Sturmian bounds for H₆⁵⁺ as a piece of the triangular lattice

Nuclei 1–6, each of charge 1, are fixed in the xy plane at (0,0), (0,2), (1,1), (2,0), (2,2) and (3,3), with x in units of 0.4 and y in units of 0.4√3. An electron in ℝ³, at distances r₁, …, r₆ from them, has H = −½Δ − 1/r₁ − … − 1/r₆ in atomic units. We enclose its ground energy E.

Bounds are rounded outwards (lower ones down, upper ones up), and the ratios Mv/v up for E's lower bound and down for its upper one. Gaps and percentages of −E come from the printed bounds.

The point group is Cs, and no two sites are equivalent. The table gives the distances Rᵢⱼ, the potential of the other charges Zⱼ, and ⟨H⟩ (rounded up) in each nucleus's own 1s orbital. Distances, overlaps and matrices are shown rounded, but used unrounded.
site | to 1 | to 2 | to 3 | to 4 | to 5 | to 6 | Σ Zⱼ/Rᵢⱼ | 1s energy
1 | 0 | 1.39 | 0.8 | 0.8 | 1.6 | 2.4 | 4.26 | −3.66
2 | 1.39 | 0 | 0.8 | 1.6 | 0.8 | 1.39 | 4.57 | −3.87
3 | 0.8 | 0.8 | 0 | 0.8 | 0.8 | 1.6 | 5.63 | −4.24
4 | 0.8 | 1.6 | 0.8 | 0 | 1.39 | 2.12 | 4.32 | −3.71
5 | 1.6 | 0.8 | 0.8 | 1.39 | 0 | 0.8 | 5.10 | −4.05
6 | 2.4 | 1.39 | 1.6 | 2.12 | 0.8 | 0 | 3.49 | −3.32
Site 3 gives E ≤ −4.24, and merging all 6 units of charge gives E ≥ −18.

In the inner product of −½Δ + k²/2, k/rᵢ = Σₙ Pᵢₙ/n, where Pᵢₙ projects on the n² Sturmians of shell n about site i (hydrogen orbitals, all with exponent k). So H ≥ −k²/2 exactly when K = Σ ZᵢPᵢₙ/n is at most k (Birman–Schwinger). Past shell N, replacing 1/n by 1/(N+1) raises K and gives a lower bound on E, while replacing it by 0 gives an upper bound. As Σₙ Pᵢₙ = 1, either leaves a finite matrix.

For N = 1, K ≤ 3 + ½Σ ZᵢPᵢ₁, and that sum's nonzero eigenvalues are those of Mᵢⱼ = S(Rᵢⱼ)Zⱼ, with the overlap S(R) = (1+kR)e^(−kR). For a positive v, the top one lies between the least and greatest (Mv)ᵢ/vᵢ (Collatz–Wielandt). At k = 3.8, S(0.8) = 0.193, S(1.39) = 0.032, S(1.6) = 0.016, S(2.12) = 0.0029 and S(2.4) = 0.0011. Here are M and a v:
M | 1 | 2 | 3 | 4 | 5 | 6 | v | Mv/v
1 | 1 | 0.032 | 0.193 | 0.193 | 0.016 | 0.001 | 3 | 1.581
2 | 0.032 | 1 | 0.193 | 0.016 | 0.193 | 0.032 | 4 | 1.488
3 | 0.193 | 0.193 | 1 | 0.193 | 0.193 | 0.016 | 5 | 1.548
4 | 0.193 | 0.016 | 0.193 | 1 | 0.032 | 0.003 | 3 | 1.583
5 | 0.016 | 0.193 | 0.193 | 0.032 | 1 | 0.193 | 4 | 1.568
6 | 0.001 | 0.032 | 0.016 | 0.003 | 0.193 | 1 | 2 | 1.498
So K ≤ 3 + 1.583/2 ≤ 3.8, and E ≥ −7.22.
For the upper bound, K ≥ Σ ZᵢPᵢ₁. At k = 2.35, S(0.8) = 0.439, S(1.39) = 0.164, S(1.6) = 0.111, S(2.12) = 0.041 and S(2.4) = 0.024. Here are M and a v:
M | 1 | 2 | 3 | 4 | 5 | 6 | v | Mv/v
1 | 1 | 0.164 | 0.439 | 0.439 | 0.111 | 0.024 | 9 | 2.407
2 | 0.164 | 1 | 0.439 | 0.111 | 0.439 | 0.164 | 10 | 2.400
3 | 0.439 | 0.439 | 1 | 0.439 | 0.439 | 0.111 | 13 | 2.369
4 | 0.439 | 0.111 | 0.439 | 1 | 0.164 | 0.041 | 9 | 2.425
5 | 0.111 | 0.439 | 0.439 | 0.164 | 1 | 0.439 | 11 | 2.383
6 | 0.024 | 0.164 | 0.111 | 0.041 | 0.439 | 1 | 6 | 2.416
So K reaches 2.369 ≥ 2.35, and E ≤ −2.76125.

More shells, with k tuned, give these bounds in interval arithmetic. Only functions invariant under Cs are needed, as the ground state is positive.
N | functions | tail 6/(N+1) | lower | upper | gap/(−E) | time
1 | 6 | 3 | −7.14 | −2.81 | 80% | 20 ms
2 | 24 | 2 | −5.73 | −4.27 | 27% | 20 ms
3 | 60 | 3/2 | −5.51 | −5.06 | 8.3% | 20 ms
4 | 120 | 6/5 | −5.46 | −5.31 | 2.8% | 30 ms
6 | 336 | 6/7 | −5.434 | −5.406 | 0.52% | 80 ms
8 | 720 | 2/3 | −5.430 | −5.418 | 0.22% | 0.4 s
11 | 1716 | 1/2 | −5.4273 | −5.4229 | 0.081% | 4.7 s
From N = 6 to 11 the gap falls like N^−3.1. The upper bound passes site 3's −4.24 by N = 2. An uncertified Ritz calculation in 294 Gaussians gives −5.4255.

A cut only misprices the weight beyond it. Here, uncertified, are the N = 11 trial state's weights ⟨Pᵢₙ⟩ in percent, the Gaussians' ⟨1/rᵢ⟩ = −∂E/∂Zᵢ, and the same derivative of the N = 2 lower bound.
site | n=1 | 2 | 3 | 4 | 5 | n>5 | ⟨1/rᵢ⟩ | at N=2
1 | 16.3 | 35.4 | 31.0 | 11.6 | 3.1 | 2.6 | 1.05 | 1.26
2 | 26.8 | 43.8 | 22.8 | 4.0 | 1.3 | 1.3 | 1.26 | 1.38
3 | 58.1 | 33.5 | 7.0 | 0.5 | 0.4 | 0.5 | 1.69 | 1.85
4 | 17.5 | 36.6 | 30.5 | 10.6 | 2.6 | 2.2 | 1.08 | 1.27
5 | 35.0 | 39.5 | 19.6 | 3.6 | 1.2 | 1.1 | 1.37 | 1.47
6 | 4.5 | 17.7 | 32.9 | 26.8 | 10.5 | 7.6 | 0.745 | 0.940
So ⟨−½Δ⟩ ≈ −5.425 + 1.05 + 1.26 + 1.69 + 1.08 + 1.37 + 0.745 ≈ 1.8. Cutting only some sites from 8 shells to 2 drops the lower bound from −5.430 to −5.557 for {6} (2.3% of −E), −5.477 for {1} (0.87%), −5.471 for {4} (0.76%), −5.449 for {2} (0.35%), −5.447 for {5} (0.31%) and −5.435 for {3} (0.092%).

Taking one nucleus away, with the others fixed, releases its repulsion less the rise in E:
removed | N | new E | repulsion lost | net energy released
1 | 10 | [−4.5114, −4.5070] | [4.2633, 4.2634] | [3.3430, 3.3519]
2 | 10 | [−4.3217, −4.3163] | [4.5683, 4.5684] | [3.4573, 3.4672]
3 | 10 | [−3.9587, −3.9536] | 5.625 | [4.1513, 4.1608]
4 | 12 | [−4.4827, −4.4797] | [4.3191, 4.3192] | [3.3715, 3.3790]
5 | 10 | [−4.2669, −4.2613] | [5.0966, 5.0967] | [3.930, 3.941]
6 | 16 | [−4.7399, −4.7386] | [3.4858, 3.4859] | [2.7971, 2.8029]
Losing nucleus 3 provably releases most among these.